Exactly solvable pieces for the spin-5/2 Heisenberg model on a bond-depleted triangular lattice, J = (1, −1/4)

Spins 5/2 sit on an infinite triangular lattice with 1/4 of its bonds removed. Its 2D cell has four sites (A, B1 to B3), and B1(0,−1) is B1 shifted by (0,−1) cells. Each cell's nine bonds form two symmetry classes:
class 1, J₁ = 1: B1–B2, B1–B3, B2–B3 (making triangles)
class 2, J₂ = −1/4: A–B1, A–B1(0,−1), A–B2, A–B2(−1,0), A–B3(−1,0), A–B3(0,−1) (making a connected net)
H = Σ J Sᵢ·Sⱼ counts each bond once, with ħ = 1. Bound the ground-state energy per site, e.

Decimal bounds are rounded outwards (lower ones down, upper ones up). Gaps and percentages come from the printed numbers.

Let cₖ be the mean of ⟨S·S⟩ over class k. The classes have 3/4 and 3/2 bonds per site, so e = (3/4)c₁ − (3/8)c₂. An operator inequality on a small piece, averaged over its symmetry copies, constrains c₁ and c₂ in any state. Minimizing e under such constraints gives a lower bound. A piece's sites are numbered as listed, and a sum of spins shares its letter with its quantum number.

Single bonds allow −35/4 ≤ c₁, c₂ ≤ 25/4, so e ≥ −285/32, with the optimum c = (−35/4, 25/4).

Stars.
(a) On the two-arm star {B1, B2, B3}, K = S₂+S₃ and T = S₁+K give S₁·K = (1/2)T(T+1) − (1/2)K(K+1) − 35/8, with minimum −15 at (K, T) = (5, 5/2) (next −25/2 at (4, 3/2), then −23/2 at (5, 7/2)). Its two bonds of class 1 give 2c₁ ≥ −15, which the last optimum's −35/2 violates.
By c₂ ≤ 25/4 and (a), e = (3/8)(−c₂) + (3/8)(2c₁) ≥ −75/32 − 45/8 = −255/32, now at c = (−15/2, 25/4).

Simplices.
(b) On the triangle {B1, B2, B3}, T = S₁+S₂+S₃ gives S₁·S₂ + S₁·S₃ + S₂·S₃ = (1/2)T(T+1) − 105/8, with minimum −51/4 at T = 1/2 (next −45/4 at 3/2, then −35/4 at 5/2). Its three bonds of class 1 give 3c₁ ≥ −51/4, which the last optimum's −45/2 violates.
By c₂ ≤ 25/4 and (b), e = (3/8)(−c₂) + (1/4)(3c₁) ≥ −75/32 − 51/16 = −177/32, now at c = (−17/4, 25/4).

Complete multipartite pieces gain nothing, as c = (−17/4, 25/4) still satisfies the one inequality kept for these pieces: 2c₁ + 2c₂ ≥ −30, from equal weights on the square {A, B3, B1, B2} (opposite corners first).

Pieces with weighted inner bonds.
(c) On the triangle {A, B1, B2}, K = S₂+S₃ and T = S₁+K give −6S₁·K + 5S₂·S₃ = −3T(T+1) + (11/2)K(K+1) − 35/2, with minimum −235/4 at (K, T) = (2, 9/2) and (3, 11/2) (next −215/4 at (1, 7/2) and (4, 13/2), then −175/4 at (0, 5/2) and (5, 15/2)). Its bonds 2–3 (class 1) and 1–2, 1–3 (class 2), counted with their weights, give 5c₁ − 12c₂ ≥ −235/4, which the last optimum's −385/4 violates.
By (b) and (c), e = (19/96)(3c₁) + (1/32)(5c₁ − 12c₂) ≥ −323/128 − 235/128 = −279/64, now at c = (−17/4, 25/8).

Trial states give upper bounds.
Point the spins in a plane, with A at 0°, B1 at 60°, B2 at 300°, B3 at 180°, and turn them by 240° and 120° per cell along the two axes. Then c₁ = (25/4)cos 120° and c₂ = (25/4)cos 60°, so e ≤ −225/64 < −3.5156.
Or isolate the triangle {B1, B2, B3}, repeated in every cell, and leave the other spin unpolarized. Rotation-averaged ground states make all other bonds vanish. On {B1, B2, B3}, the levels are those of (b). So e ≤ (−51/4)/4 = −51/16 = −3.1875.

Each row keeps the pieces above it, except in the last column. Gaps run from the exact fractions above to the −225/64 of the coplanar state, relative to its magnitude.
pieces added | inequalities kept for these pieces (the strongest for each left side) | e ≥ | gap | e ≥ from these and single bonds
single bonds | 4 | −8.9063 | 153% | −8.9063
stars | 5 | −7.9688 | 127% | −7.9688
simplices | 2 | −5.5313 | 57% | −5.5313
complete multipartite pieces | 1 | −5.5313 | 57% | −8.9063
pieces with weighted inner bonds | 90 | −4.3594 | 24% | −4.4867
The last column also rests on:
  21c₁ ≥ −375/4, from weights 8 (1–2, 1–3) and 5 (2–3) on the triangle {B1, B2, B3}
  for pieces with weighted inner bonds, e = (1/32)(5c₁ − 12c₂) + (19/672)(21c₁) ≥ −235/128 − 2375/896 = −1005/224
Of the inequalities kept in all rows together, 93 aren't printed above, as no bound in the table needs them.

So −4.3594 ≤ e ≤ −3.5156. The coplanar state, with c = (−25/8, 25/8), leaves slack 27/8 in (b) and 45/8 in (c). Multiplied by 19/96 and 1/32, that is 79% and 21% of the gap of 27/32. With e ≤ −225/64, single bonds and the lettered inequalities force −4.250 ≤ c₁ ≤ −2.828; 0.875 ≤ c₂ ≤ 3.718.

Varying J₂ alone also uses:
  c₁ − 4c₂ ≥ −75/4, from weights 1 (2–3) and −2 (1–2, 1–3) on the triangle {A, B1, B2}
  5c₁ − 16c₂ ≥ −295/4, from weights 5 (2–3) and −8 (1–2, 1–3) on the triangle {A, B1, B2}
The bound is then a broken line:
J₂ | optimal c | e ≥
−2 to −8/5 | (5/4, 5) | 15/16 + (15/2)J₂
−8/5 to −6/5 | (−11/4, 15/4) | −33/16 + (45/8)J₂
−6/5 to 0 | (−17/4, 25/8) | −51/16 + (75/16)J₂